Casimir bounds for Mn₈ as a butterfly with four outer sites

Sites 1, 2, 5, 6, 7, 8 are Mn³⁺ (s = 2); sites 3, 4 are Mn⁴⁺ (s = 3/2). H = Σ J Sᵢ·Sⱼ over 13 bonds (model values, cm⁻¹):
J = 30 on 1–3, 1–4, 2–3, 2–4
J = 20 on 3–5, 3–7, 4–6, 4–8
J = 12 on 1–2
J = 10 on 1–5, 1–6, 2–7, 2–8
Bound E₀, the lowest of its 250,000 energies, by splitting H into solvable pieces.

Bounds are rounded outwards (lower ones down, upper ones up). Gaps, the slack and its shares come from the printed numbers.

If H is a sum of pieces, E₀ is at least the sum of their lowest eigenvalues. S(A) sums the spins on the sites A, so S(A)² = Σ s(s+1) + 2Σ Sᵢ·Sⱼ. Two such spins of sizes a and b, coupled to c (written a ⊗ b → c), have S(A)·S(B) = [c(c+1) − a(a+1) − b(b+1)]/2. Images are under the 4 symmetries generated by (3 4)(5 6)(7 8) and (1 2)(5 7)(6 8).

Minimizing each bond, E₀ ≥ −12×2×(2 + 1) − 4×30×(3/2)×(2 + 1) − 4×10×2×(2 + 1) − 4×20×(3/2)×(2 + 1) = −1212. That would need S₁·S(2…6) = −3×6 − 2×4.5 = −27, below its minimum −20.

A star is a site with some of its neighbours. A linear program shares the couplings among stars:
  6 S₁·S(2…6) ≥ −6×2×(9 + 1) = −120; likewise S₂·S(1,3,4,7,8)
  4 S₁·S(3,4,5,6) ≥ −4×2×(7 + 1) = −64; likewise S₂·S(3,4,7,8)
  20 S₃·S(1,2,5,7) ≥ −20×(3/2)×(8 + 1) = −270; likewise S₄·S(1,2,6,8)
Pairs in several pieces get their full J: 2×6 = 12 on 1–2; 20 + 6 + 4 = 30 on 1–3; 6 + 4 = 10 on 1–5 (and pairs equivalent by symmetry). So E₀ ≥ −2×120 − 2×64 − 2×270 = −908. No weights do better: ⟨Sᵢ·Sⱼ⟩ = −4 on 1–2; −3 on 1–3, 1–4, 2–3, 2–4; −5 on 1–5, 1–6, 2–7, 2–8; −3.75 on 3–5, 3–7, 4–6, 4–8 obeys all such inequalities at this energy. But it makes S(1,3,5)² = 15.75 + 2×(−3 − 5 − 3.75) = −7.75, below its minimum 0.75.

Adding triangles:
  10 S₃·S(1,2,5,7) ≥ −10×(3/2)×(8 + 1) = −135; likewise S₄·S(1,2,6,8)
  3 S(1,2,3)² ≥ 3×(1/2)×(3/2) = 2.25; likewise S(1,2,4)²
  5 S(1,3,5)² ≥ 5×(1/2)×(3/2) = 3.75; likewise S(1,4,6)², S(2,3,7)² and S(2,4,8)²
  4 S₃·S(1,2) ≥ −4×(3/2)×(4 + 1) = −30; likewise S₄·S(1,2)
Pairs in several pieces get their full J: 2×6 = 12 on 1–2; 2×10 + 6 + 4 = 30 on 1–3; 2×10 = 20 on 3–5 (and pairs equivalent by symmetry). Subtract the squares' s(s+1) terms, 26×3.75 + 52×6 = 409.5. So E₀ ≥ −2×135 + 2×2.25 + 4×3.75 − 2×30 − 409.5 = −720. Bicliques such as S(1,2)·S(3,4) gain nothing.

S(A)², S(B)² and S(A)·S(B) commute, so mixed pieces are solvable too, bonded or not:
  S(1,3)·S(2,4,5) + 1.05 S(1,3)² + 0.2 S(2,4,5)² is least at 5/2 ⊗ 11/2 → 3: (−16.25) + 1.05×8.75 + 0.2×35.75 = 0.0875 [4 images]
  19 S₃·S(1,2,5,7) + 2.5 S(1,2,5,7)² is least at 3/2 ⊗ 5 → 7/2: 19×(−9) + 2.5×30 = −96 [2 images]
  6.1 S(1,2)·S(3,4) + 4 S(1,2)² − 2 S(3,4)² is least at 3 ⊗ 3 → 0: 6.1×(−12) + 4×12 − 2×12 = −49.2
  −5 S(1,5)·S(2,7) + 2 S(1,5)² + 2 S(2,7)² is least at 4 ⊗ 4 → 8: −5×16 + 2×20 + 2×20 = 0 [2 images]
  −0.4 S₅·S(2,4) + 0.2 S(2,4)² is least at 2 ⊗ 3/2 → 7/2: −0.4×3 + 0.2×3.75 = −0.45 [4 images]
Pairs in several pieces get their full J: 8 + 2×5 + 4×1 − 2×5 = 12 on 1–2; 19 + 6.1 + 2.1 + 2×1 + 2×0.4 = 30 on 1–3; 5 + 4 + 1 = 10 on 1–5; 5 + 0.4 − 0.4 − 5 = 0 on 1–7; 4×1 − 4 = 0 on 3–4; 19 + 1 = 20 on 3–5; 0.4 − 0.4 = 0 on 3–6; 5 − 5 = 0 on 5–7 (and pairs equivalent by symmetry). Subtract the squares' s(s+1) terms, 50.6×6 + 1.8×3.75 = 310.35. So E₀ ≥ 4×0.0875 − 2×96 − 49.2 − 4×0.45 − 310.35 = −553.

Any state's mean energy bounds E₀ from above. A collinear state with 3, 4 down frustrates 1–2, 1–5, 1–6, 2–7, 2–8 and gives −4×90 − 4×60 + 4×40 + 48 = −392. In a coupled state Sᵢ acts as gᵢS(A) (projection theorem), with g = 1 at first. Joining A to B adds the energy K times the product S(A)·S(B), where K = Σ J gᵢgⱼ over the bonds between them:
  Align S(1,7,8) to 6: g = 1/3.
  Align S(2,5,6) to 6: g = 1/3.
  Align S(3,4) to 3: g = 1/2.
  S(1,7,8) with S(2,5,6), 6 ⊗ 6 → 8: product (72 − 42 − 42)/2 = −6, K = 12×(1/3)×(1/3) + 4×10×(1/3)×(1/3) = 52/9, energy −104/3; g scales by 1/2 and 1/2.
  S(1,2,5,6,7,8) with S(3,4), 8 ⊗ 3 → 5: product (30 − 72 − 12)/2 = −27, K = 4×30×(1/6)×(1/2) + 4×20×(1/6)×(1/2) = 50/3, energy −450.
So E₀ ≤ −104/3 − 450 = −1454/3, with S = 5.

method | certified E₀ | relative gap to −509.85
13 bonds | ≥ −1212.00 | 138%
+ 78 stars | ≥ −908.00 | 78%
+ 6 triangles | ≥ −720.00 | 41%
+ 5 bicliques | ≥ −720.00 | 41%
13 pieces as above | ≥ −553.00 | 8.5%
best mixed pieces found (0.1 s) | ≥ −552.52 | 8.4%
SDP, ⟨O†O⟩ ≥ 0 for O linear in the spins (10 moments, <0.1 s) | ≥ −672.85 | 32%
SDP, O quadratic (128 moments, 0.1 s) | ≥ −520.88 | 2.2%
collinear | ≤ −392.00 | 23%
coupled | ≤ −484.66 | 4.9%
matrix-product state (80 multiplets kept, S = 5, 2 s) | ≤ −509.85 | 0

Uncertified ⟨Sᵢ·Sⱼ⟩, averaged over images, in the matrix-product state (coupled state in brackets): −0.39 (−0.67) on 1–2, −2.45 (−2.25) on 1–3, −0.82 (−0.67) on 1–5, −2.23 (−2.25) on 3–5. The last split's slack, −509.85 + 553 = 43.15, divides among its pieces by how far their means in that state (from unrounded correlations) exceed their minima:
piece | mean | minimum | share with images
−5 S(1,5)·S(2,7) + 2 S(1,5)² + 2 S(2,7)² | 8.4 | 0 | 39%
6.1 S(1,2)·S(3,4) + 4 S(1,2)² − 2 S(3,4)² | −37.8 | −49.2 | 26%
S(1,3)·S(2,4,5) + 1.05 S(1,3)² + 0.2 S(2,4,5)² | 1.77 | 0.0875 | 16%
19 S₃·S(1,2,5,7) + 2.5 S(1,2,5,7)² | −93.1 | −96 | 13%
−0.4 S₅·S(2,4) + 0.2 S(2,4)² | 0.13 | −0.45 | 5%
Rounding makes the shares total 99%.